Critical couplings of the finite-range well 1/r + 6r², from Birman–Schwinger traces

In the continuum in three dimensions, H = −∇² − g v(r) (ħ = 1, mass ½), with v(r) = 1/r + 6r² for r < 1 and v = 0 beyond. Bound states with ℓ = 0 appear at couplings g₁ < g₂ < …. Bound the first two from the sums Tₙ = Σⱼ gⱼ⁻ⁿ, then repeat for ℓ = 1 and for ℓ = 2.

Bounds are rounded outwards (lower ones down, upper ones up). Percentages come from the printed numbers.

At zero energy the radial function is f, with f″ + 2f′/r = −g v f and f(0) = 1. It joins 1/r at r = 1 when the Jost function D(g) = f(1) + f′(1) vanishes. In f = Σ(−g)ⁿfₙ, with f₀ = 1, the step from v fₙ to fₙ₊₁ turns r^p into r^(p+2)/((p + 2)(p + 3)). With D = Σ(−g)ⁿdₙ, so that dₙ₊₁ = ∫₀¹ r v fₙ dr:

v f₀ = 1/r + 6r²
f₁ = r/2 + 3r⁴/10
d₁ = 1 + 3/2 = 5/2 = 2.5
v f₁ = 1/2 + 33r³/10 + 9r⁶/5
f₂ = r²/12 + 11r⁵/100 + r⁸/40
d₂ = 1/4 + 33/50 + 9/40 = 227/200 = 1.135
v f₂ = r/12 + 61r⁴/100 + 137r⁷/200 + 3r¹⁰/20
f₃ = r³/144 + 61r⁶/4200 + 137r⁹/18000 + r¹²/1040
d₃ = 1/36 + 61/600 + 137/1800 + 1/80 = 157/720 ≈ 0.2180556
v f₃ = r²/144 + 59r⁵/1050 + 11939r⁸/126000 + 3637r¹¹/78000 + 3r¹⁴/520
f₄ = r⁴/2880 + 59r⁷/58800 + 11939r¹⁰/13860000 + 3637r¹³/14196000 + 3r¹⁶/141440
d₄ = 1/576 + 59/7350 + 11939/1260000 + 3637/1014000 + 3/8320 ≈ 0.02318608
d₅ ≈ 0.001566410

Decimals are shown rounded, and later steps use unrounded values. D is the determinant Π(1 − g/gⱼ) of a positive kernel, so T₁ = d₁, T₂ = d₁T₁ − 2d₂, and so on by Newton's identities:

T₂ = 25/4 − 227/100 = 199/50 = 3.98
T₃ = 199/20 − 227/80 + 157/240 = 233/30 ≈ 7.7666667
T₄ = 233/12 − 45173/10000 + 157/288 − 138242833/1490580000 ≈ 15.351761
T₅ ≈ 30.381964

Positivity means Tₙ^(−1/n) < g₁ < Tₙ₋₁/Tₙ. By Bonferroni's inequalities, the first zero of D cut off at order n is a lower bound for odd n and an upper one for even n. A validated node count gives 0.505217539 < g₁ < 0.505217540, and brackets give each printed bound's relative error, from the middle of that interval.

n | Tₙ^(−1/n) | Tₙ₋₁/Tₙ | zero at order n
1 | 0.400 (21%) | none | 0.400 (21%)
2 | 0.5012 (0.80%) | 0.629 (25%) | 0.526 (4.1%)
3 | 0.50495 (0.053%) | 0.5125 (1.4%) | 0.50425 (0.19%)
4 | 0.505196 (0.0043%) | 0.50592 (0.14%) | 0.505251 (0.0066%)
5 | 0.5052156 (0.00038%) | 0.505292 (0.015%) | 0.50521674 (0.00016%)

Four traces also define a 2×2 Ritz problem, (T₁ − gT₂)(T₃ − gT₄) = (T₂ − gT₃)², or g² − 9.587987g + 4.591441 = 0. Its roots G₁ ≈ 0.50553 and G₂ ≈ 9.0825 give g₁ ≤ 0.50553, 2.2 times closer than T₃/T₄, and g₂ ≤ 9.09. Taking G₂⁻⁴ ≈ 0.000147 out of T₄ raises that trace's bound from 0.5051966 to g₁ ≥ 0.5051978, which removes 5.7% of its error. Taking G₁⁻² ≈ 3.9130 out of T₂ gives g₂ ≥ 3.86, which is 14% below the node count's g₂ ≈ 4.4873.

For ℓ = 1, the divisor is (p + 2)(p + 5) and D = f(1) + f′(1)/3:
v f₀ = 1/r + 6r²
f₁ = r/4 + 3r⁴/14
d₁ = 1/3 + 1/2 = 5/6 ≈ 0.8333333
v f₁ = 1/4 + 12r³/7 + 9r⁶/7
f₂ = r²/40 + 3r⁵/70 + 9r⁸/616
d₂ = 1/24 + 4/35 + 3/56 = 22/105 ≈ 0.2095238
v f₂ = r/40 + 27r⁴/140 + 837r⁷/3080 + 27r¹⁰/308
f₃ = r³/720 + r⁶/280 + 31r⁹/12320 + 3r¹²/6160
d₃ = 1/360 + 3/280 + 31/3080 + 3/1232 = 131/5040 ≈ 0.02599206
v f₃ = r²/720 + r⁵/84 + 59r⁸/2464 + 6r¹¹/385 + 9r¹⁴/3080
f₄ = r⁴/20160 + r⁷/5880 + 59r¹⁰/320320 + 3r¹³/40040 + 9r¹⁶/936320
d₄ = 1/8640 + 1/1764 + 59/73920 + 2/5005 + 3/49280 = 235051/121080960 ≈ 0.001941271
T₂ = 25/36 − 44/105 = 347/1260 ≈ 0.2753968
T₃ = 347/1512 − 11/63 + 131/1680 = 287/2160 ≈ 0.1328704
T₄ = 287/2592 − 3817/66150 + 131/6048 − 235051/30270240 ≈ 0.06691808
Then g² − 24.75555g + 45.03839 = 0, so 1.9661 ≤ g₁ ≤ 1.9773 and, from T₂, 7.14 ≤ g₂ ≤ 22.8.

For ℓ = 2, the divisor is (p + 2)(p + 7) and D = f(1) + f′(1)/5:
v f₀ = 1/r + 6r²
f₁ = r/6 + r⁴/6
d₁ = 1/5 + 3/10 = 1/2 = 0.5
v f₁ = 1/6 + 7r³/6 + r⁶
f₂ = r²/84 + 7r⁵/300 + r⁸/104
d₂ = 1/60 + 7/150 + 1/40 = 53/600 ≈ 0.08833333
v f₂ = r/84 + 199r⁴/2100 + 389r⁷/2600 + 3r¹⁰/52
f₃ = r³/2016 + 199r⁶/138600 + 389r⁹/327600 + r¹²/3536
d₃ = 1/1260 + 199/63000 + 389/117000 + 1/1040 = 2699/327600 ≈ 0.008238706
d₄ ≈ 0.0004820705
T₂ = 1/4 − 53/300 = 11/150 ≈ 0.07333333
T₃ = 11/300 − 53/1200 + 2699/109200 = 47/2730 ≈ 0.01721612
T₄ = 47/5460 − 583/90000 + 2699/655200 − 268743187/139369230000 ≈ 0.004321352
Then g² − 43.80325g + 157.5406 = 0, so 3.9003 ≤ g₁ ≤ 3.954 and, from T₂, 10.3 ≤ g₂ ≤ 39.9.

In these two cases node counts give g₁ ≈ 1.9673 and 3.9070, and g₂ ≈ 9.0838 and 13.836, so g₂/g₁ goes from 8.88 to 4.62 and 3.54. Bargmann's 1/T₁ now falls short of g₁ by 39% and 49%, and T₂^(−1/2) by 3.1% and 5.5%. These intervals don't order the second ℓ = 0 level and the first ℓ = 2 level, which the node count puts at g ≈ 4.4873 and 3.9070.